The transverse-field Ising model on a ring of 14 with second-neighbour bonds, at Γ = 0.5

With Pauli matrices on 14 sites, H = C − Γ Σ Xᵢ and C = Σ J ZᵢZⱼ over 28 bonds:
J = 2 on 1–3, 1–13, 2–4, 2–14, 3–5, 4–6, 5–7, 6–8, 7–9, 8–10, 9–11, 10–12, 11–13, 12–14
J = −1 on 1–2, 1–14, 2–3, 3–4, 4–5, 5–6, 6–7, 7–8, 8–9, 9–10, 10–11, 11–12, 12–13, 13–14
Bound the lowest energy E₀.

Bounds are rounded outwards (lower ones down, upper ones up), and the values g(b) are rounded down before they are summed. Errors come from the printed bounds.

C is least, −22, in 98 configurations, such as {1,2,5,6,10,11} down, which frustrates 1–14, 2–3, 4–5, 6–7, 7–9, 9–10, 11–12, 12–14. So −22 − 14×0.5 = −29 ≤ E₀ ≤ −22. Give each site half of its bonds' energy, of size at most ½Σ|J|. Xᵢ anticommutes with that, so E₀ ≥ −14×√(0.5² + 3²) ≥ −42.580. That ignores frustration. Sharing out only 0.1C, and bounding the rest by C's minimum, E₀ ≥ −0.9×22 − 14×√(0.5² + 0.3²) ≥ −27.964.

No off-diagonal element is positive, so E₀ ≥ min Hψ/ψ over configurations, for any ψ > 0 (Barta). Take ψ = r^(C/2) with r = 0.69. If flipping site i raises C by 2bᵢ, then Hψ/ψ = Σ g(bᵢ) with g(b) = −b/2 − 0.5×0.69ᵇ, which is at least −3.054 at b = 6, −2.114 at 4, −1.239 at 2, −0.5 at 0, −0.051 at −2, −0.206 at −4, −1.634 at −6. The worst configuration at each value of C:
C | configurations | down spins of the worst | Hψ/ψ
−22 | 98 | {1,2,5,6,10,11} | 2g(6) + 8g(4) + 4g(0) ≥ −25.02
−18 | 98 | {1,2,5,6,9,10,12} | 10g(4) + 2g(0) + 2g(−2) ≥ −22.242
−14 | 980 | {1,2,6,7,11} | 3g(6) + 4g(4) + g(2) + 4g(0) + 2g(−4) ≥ −21.269
−10 | 1568 | {1,2,5,6,9,11} | g(6) + 7g(4) + 2g(0) + 2g(−2) + g(−4) + g(−6) ≥ −20.794
−6 | 2450 | {1,2,3,7,11} | 4g(6) + 2g(2) + 4g(0) + 4g(−4) ≥ −17.518
−2 | 3458 | {1,2,5,6,7,9,11} | 2g(6) + 4g(4) + 2g(0) + 2g(−2) + 2g(−4) + 2g(−6) ≥ −19.346
2 | 2702 | {1,2,5,6,8,10,12} | 6g(4) + 2g(0) + 2g(−2) + 4g(−6) ≥ −20.322
6 | 2338 | {1,2,3,7,9,11} | 3g(6) + 4g(0) + 2g(−2) + 2g(−4) + 3g(−6) ≥ −16.578
10 | 1526 | {1,2,5,7,9,11} | g(6) + 3g(4) + 2g(0) + 2g(−2) + g(−4) + 5g(−6) ≥ −18.874
14 | 520 | {1,2,3,5,7,9} | g(6) + 2g(2) + 2g(0) + 3g(−2) + 2g(−4) + 4g(−6) ≥ −13.633
18 | 406 | {1,2,3,5,7,9,11} | 2g(6) + 2g(0) + 2g(−2) + 2g(−4) + 6g(−6) ≥ −17.426
22 | 182 | {1,2,4,6,8,10,12} | 2g(4) + 2g(0) + 2g(−2) + 8g(−6) ≥ −18.402
26 | 28 | {1,3,5,7,9} | 2g(2) + 3g(−2) + 2g(−4) + 7g(−6) ≥ −14.481
30 | 28 | {1,3,5,7,9,11} | g(6) + 2g(−2) + 2g(−4) + 9g(−6) ≥ −18.274
42 | 2 | {1,3,5,7,9,11,13} | 14g(−6) ≥ −22.876
So Barta's bound is E₀ ≥ −25.02.

The eigenvector certifies −24.24758 ≤ E₀ ≤ −24.24757. It has mean X ≈ 0.38, and weight ≈ 0.95 on the 98 minima of C. Optimized Barta and Rayleigh bounds, with sizes counted after symmetry, and errors from that upper end relative to the 2.24757 that it gains below −22:
  log ψ ∝ C (1 parameter): −24.992 (33%) and −23.919 (15%)
  a weight per bond (2 parameters): −24.657 (18%) and −23.968 (12%)
  + ZᵢZⱼ at distance 2 (4 parameters): −24.436 (8.4%) and −24.176 (3.2%)
  + all ZᵢZⱼ (7 parameters): −24.333 (3.8%) and −24.214 (1.5%)
  + any function of each bᵢ (10 parameters, 0.1 s): −24.310 (2.8%) and −24.231 (0.74%)
Minimizing ⟨H⟩ subject only to ⟨O†O⟩ ≥ 0 needs no enumeration. It gives −28.909 (207%; 22 moments) with O spanned by 1 and single Paulis, −26.861 (116%; 51 moments) with bond ZZ too and −26.369 (94%; 357 moments, 1 s) with all bond strings.

The two simple lower bounds at other fields, each retuned, with wC shared out among the sites and the rest bounded by C's minimum:
Γ | w | anticommutation ≥ | r | Barta ≥ | E₀ ≤
0.25 | 0.05 | −24.99 | 0.615 | −23.32 | −23.02
1 | 0.2 | −33.93 | 0.763 | −29.11 | −27.29
3 | 0.6 | −57.78 | 0.8762 | −50.87 | −47.30
10 | 1 | −146.17 | 0.9543 | −143.46 | −141.66